Ground state of a quantum graph with two independent loops and nine Dirichlet ends

The wires are AB, AC, BD, BE, DF, DG, DK, EH, FH, GI, HK, IJ, AO, BO, EO, FO, GO, IO, JO, JO, KO of length 1. On each, the Hamiltonian is −d²/dx². At an end marked O, ψ = 0. At the vertices A to K, ψ is continuous and its outgoing slopes add up to zero. Bound the lowest level λ₁.

Bounds are rounded outwards (lower ones down, upper ones up), and the tabulated energies are rounded up. Gaps come from the printed bounds.

The total length is 21, and cutting AC would isolate a part from O, so rearrangement onto an interval with one free end gives λ₁ ≥ π²/1764 ≥ 0.00559.

The torsion function w solves −w″ = 1. Its vertex values, named after the vertices, obey Σ(own − neighbour's)/ℓ = Σℓ/2, summed over a vertex's wires, of lengths ℓ:

6A − 2B − 2C = 3
−A + 4B − D − E = 2
−2A + 2C = 1
−B + 4D − F − G − K = 2
−2B + 6E − 2H = 3
−2D + 6F − 2H = 3
−2D + 6G − 2I = 3
−2E − 2F + 6H − 2K = 3
−2G + 6I − 2J = 3
−2I + 6J = 3
−2D − 2H + 6K = 3

So (A, B, C, D, E, F, G, H, I, J, K) = (1457, 1542, 1800, 1848, 1491, 1593, 1292, 1902, 999, 676, 1593)/686.

wire | ℓ | w, with x from the first end | maximum | ∫w | ∫w²
AB | 1 | 1457/686 + 214x/343 − x²/2 | 2.319 at x = 214/343 | 2.26919 | 5.1519
AC | 1 | 1457/686 + x − x²/2 | 2.624 at C | 2.45724 | 6.0603
BD | 1 | 771/343 + 649x/686 − x²/2 | 2.695 at x = 649/686 | 2.55418 | 6.5418
BE | 1 | 771/343 + 146x/343 − x²/2 | 2.338 at x = 146/343 | 2.29397 | 5.2642
DF | 1 | 132/49 + 44x/343 − x²/2 | 2.702 at x = 44/343 | 2.59135 | 6.7280
DG | 1 | 132/49 − 213x/686 − x²/2 | 132/49 at D | 2.37196 | 5.6823
DK | 1 | 132/49 + 44x/343 − x²/2 | 2.702 at x = 44/343 | 2.59135 | 6.7280
EH | 1 | 213/98 + 377x/343 − x²/2 | 2.773 at H | 2.55637 | 6.5663
FH | 1 | 1593/686 + 326x/343 − x²/2 | 2.7738 at x = 326/343 | 2.63071 | 6.9389
GI | 1 | 646/343 + 25x/343 − x²/2 | 1.886 at x = 25/343 | 1.75316 | 3.0902
HK | 1 | 951/343 + 17x/343 − x²/2 | 2.7738 at x = 17/343 | 2.63071 | 6.9389
IJ | 1 | 999/686 + 10x/343 − x²/2 | 1.457 at x = 10/343 | 1.30418 | 1.7207
AO | 1 | 1457/686 − 557x/343 − x²/2 | 2.124 at A | 1.14529 | 1.6890
BO | 1 | 771/343 − 1199x/686 − x²/2 | 2.248 at B | 1.20724 | 1.8799
EO | 1 | 213/98 − 82x/49 − x²/2 | 2.173 at E | 1.17007 | 1.7641
FO | 1 | 1593/686 − 625x/343 − x²/2 | 2.322 at F | 1.24441 | 1.9993
GO | 1 | 646/343 − 949x/686 − x²/2 | 1.883 at G | 1.02502 | 1.3477
IO | 1 | 999/686 − 328x/343 − x²/2 | 1.456 at I | 0.81147 | 0.8366
JO | 1 | 338/343 − 333x/686 − x²/2 | 0.9854 at J | 0.57604 | 0.4141
JO | 1 | 338/343 − 333x/686 − x²/2 | 0.9854 at J | 0.57604 | 0.4141
KO | 1 | 1593/686 − 625x/343 − x²/2 | 2.322 at K | 1.24441 | 1.9993

For a positive function, the least value of −w″/w is a lower bound (Barta), so λ₁ ≥ 1/max w ≥ 0.3605. As a trial state, w gives λ₁ ≤ ∫w/∫w² ≈ 37.004/79.756, at most 0.4640.

Grounding one more vertex (ψ = 0 there) gives a lowest level of at most λ₂. The new torsion function peaks at 2.574 for A, 2.113 for B, 2.681 for C, 15/7 for D, 2.242 for E, 2.410 for F, 5/2 for G, 2.350 for H, 2.693 for I, 2.753 for J and 2.410 for K. With B grounded it has A = 1, C = 3/2, D = 153/86, E = 103/86, F = 77/43, G = 66/43, H = 90/43, I = 57/43, J = 81/86, K = 77/43 and peaks on FH and on HK, so Barta gives λ₂ ≥ 0.473.

The energy of w is 37.004/79.756 ≈ 0.46397, and its variance is 21/79.756 − 0.46397² ≈ 0.04803. Temple's bound is 0.46397 − 0.04803/(0.473 − 0.46397), which leaves nothing. Each further step solves −v″ = w and replaces w by v. The table gives its energy and variance, and Temple's bound both with λ₂ ≥ 0.473 and with λ₂ ≥ 0.8, which an exact count of levels proves.

step | upper | variance | lower, with 0.473 | with 0.8 | smaller gap/upper | time so far
1 | 0.4640 | 0.04803 | no bound | 0.3210 | 31% | <1 ms
2 | 0.44704 | 0.001762 | 0.3791 | 0.4420 | 1.1% | 3 ms
3 | 0.445055 | 0.0002433 | 0.43634 | 0.44436 | 0.16% | 5 ms
4 | 0.44476 | 3.73×10⁻⁵ | 0.44343 | 0.44465 | 0.025% | 10 ms